Testing ten moments of five fermion modes

The c are fermion operators, and n = c†c. Does any state have these means?
  (a) ⟨n₂⟩ = 0.8, ⟨n₃⟩ = 0.24, ⟨n₄⟩ = 0.76, ⟨n₁n₂⟩ = 0.72, ⟨n₁n₃⟩ = 0.2, ⟨n₄n₅⟩ = 0.08, ⟨c†₂c₃⟩ = 0.08, ⟨n₁c†₂c₃⟩ = 0.08, ⟨c†₁c†₄c₅c₂⟩ = 0, ⟨c†₁c†₄c₅c₃⟩ = 0
  (b) ⟨n₂⟩ = 0.3, ⟨n₃⟩ = 0.8, ⟨n₄⟩ = 0.2, ⟨n₁n₂⟩ = 0.1, ⟨n₁n₃⟩ = 0.3, ⟨n₄n₅⟩ = 0.1, ⟨c†₂c₃⟩ = −0.3, ⟨n₁c†₂c₃⟩ = 0, ⟨c†₁c†₄c₅c₂⟩ = 0.1, ⟨c†₁c†₄c₅c₃⟩ = 0
  (c) ⟨n₂⟩ = 0.3, ⟨n₃⟩ = 0.3, ⟨n₄⟩ = 0.42, ⟨n₁n₂⟩ = 0.16, ⟨n₁n₃⟩ = 0.14, ⟨n₄n₅⟩ = 0.04, ⟨c†₂c₃⟩ = 0, ⟨n₁c†₂c₃⟩ = −0.12, ⟨c†₁c†₄c₅c₂⟩ = 0.08, ⟨c†₁c†₄c₅c₃⟩ = −0.14
  (d) ⟨n₂⟩ = 0.72, ⟨n₃⟩ = 0.76, ⟨n₄⟩ = 0.5, ⟨n₁n₂⟩ = 0.08, ⟨n₁n₃⟩ = 0.66, ⟨n₄n₅⟩ = 0.32, ⟨c†₂c₃⟩ = 0.02, ⟨n₁c†₂c₃⟩ = 0.18, ⟨c†₁c†₄c₅c₂⟩ = 0.1, ⟨c†₁c†₄c₅c₃⟩ = 0.1

(a) For A = x₁·c†₁c₂ + x₂·c†₁c₃ + x₃·c†₅c₄ with real x, every state has ⟨A†A⟩ = xᵀMx ≥ 0 (the G condition). Here Mᵢⱼ is the real part of ⟨Oᵢ†Oⱼ⟩, for the operators O in A. The given means are real, so the adjoint of each operator has the same mean:
  M₁₁ = ⟨n₂⟩ − ⟨n₁n₂⟩; M₁₂ = ⟨c†₂c₃⟩ − ⟨n₁c†₂c₃⟩; M₁₃ = ⟨c†₁c†₄c₅c₂⟩
  M₂₂ = ⟨n₃⟩ − ⟨n₁n₃⟩; M₂₃ = ⟨c†₁c†₄c₅c₃⟩
  M₃₃ = ⟨n₄⟩ − ⟨n₄n₅⟩
With the given numbers, M = [[0.08, 0, 0], [0, 0.04, 0], [0, 0, 0.68]]. No principal 2 × 2 minor is negative. Completing squares,
  25xᵀMx = 2x₁² + x₂² + 17x₃².

No square has a negative coefficient, which proves nothing by itself. But the means are those of |11100⟩ + 4|11010⟩ + |11001⟩ + 2|10101⟩ + |10011⟩ − |01110⟩ + |01011⟩ (created in the order of the modes), of squared norm 25.

(b) With the given numbers, M = [[0.2, −0.3, 0.1], [−0.3, 0.5, 0], [0.1, 0, 0.1]]. Completing squares,
  10xᵀMx = (x₁ + x₃)² + (x₁ − 3x₂)² − 4x₂².

The squared forms are independent, so a negative coefficient makes xᵀMx negative for some x, and no state has these means. For example, A = 2c†₁c₂ + c†₁c₃ − c†₅c₄ demands 4⟨n₂⟩ + ⟨n₃⟩ + ⟨n₄⟩ + 4⟨c†₂c₃⟩ − 4⟨n₁n₂⟩ − ⟨n₁n₃⟩ − ⟨n₄n₅⟩ − 4⟨n₁c†₂c₃⟩ − 4⟨c†₁c†₄c₅c₂⟩ − 2⟨c†₁c†₄c₅c₃⟩ ≥ 0, but 4·0.3 + 0.8 + 0.2 + 4·(−0.3) − 4·0.1 − 0.3 − 0.1 − 4·0.1 = −0.2.

(c) With the given numbers, M = [[0.14, 0.12, 0.08], [0.12, 0.16, −0.14], [0.08, −0.14, 0.38]]. Completing squares,
  50xᵀMx = (1/7)(7x₁ + 6x₂ + 4x₃)² + (1/140)(20x₂ − 73x₃)² − (427/20)x₃².

No state has these means: A = c†₁c₂ − 2c†₁c₃ − c†₅c₄ demands ⟨n₂⟩ + 4⟨n₃⟩ + ⟨n₄⟩ − 4⟨c†₂c₃⟩ − ⟨n₁n₂⟩ − 4⟨n₁n₃⟩ − ⟨n₄n₅⟩ + 4⟨n₁c†₂c₃⟩ − 2⟨c†₁c†₄c₅c₂⟩ + 4⟨c†₁c†₄c₅c₃⟩ ≥ 0, but 0.3 + 4·0.3 + 0.42 − 0.16 − 4·0.14 − 0.04 + 4·(−0.12) − 2·0.08 + 4·(−0.14) = −0.04.

(d) With the given numbers, M = [[0.64, −0.16, 0.1], [−0.16, 0.1, 0.1], [0.1, 0.1, 0.18]]. Completing squares,
  50xᵀMx = (1/5)(−8x₁ + 5x₂ + 5x₃)² + (1/4)(13x₁ + 4x₃)² − (461/20)x₁².

No state has these means: A = c†₁c₂ + 2c†₁c₃ − c†₅c₄ demands ⟨n₂⟩ + 4⟨n₃⟩ + ⟨n₄⟩ + 4⟨c†₂c₃⟩ − ⟨n₁n₂⟩ − 4⟨n₁n₃⟩ − ⟨n₄n₅⟩ − 4⟨n₁c†₂c₃⟩ − 2⟨c†₁c†₄c₅c₂⟩ − 4⟨c†₁c†₄c₅c₃⟩ ≥ 0, but 0.72 + 4·0.76 + 0.5 + 4·0.02 − 0.08 − 4·0.66 − 0.32 − 4·0.18 − 2·0.1 − 4·0.1 = −0.02.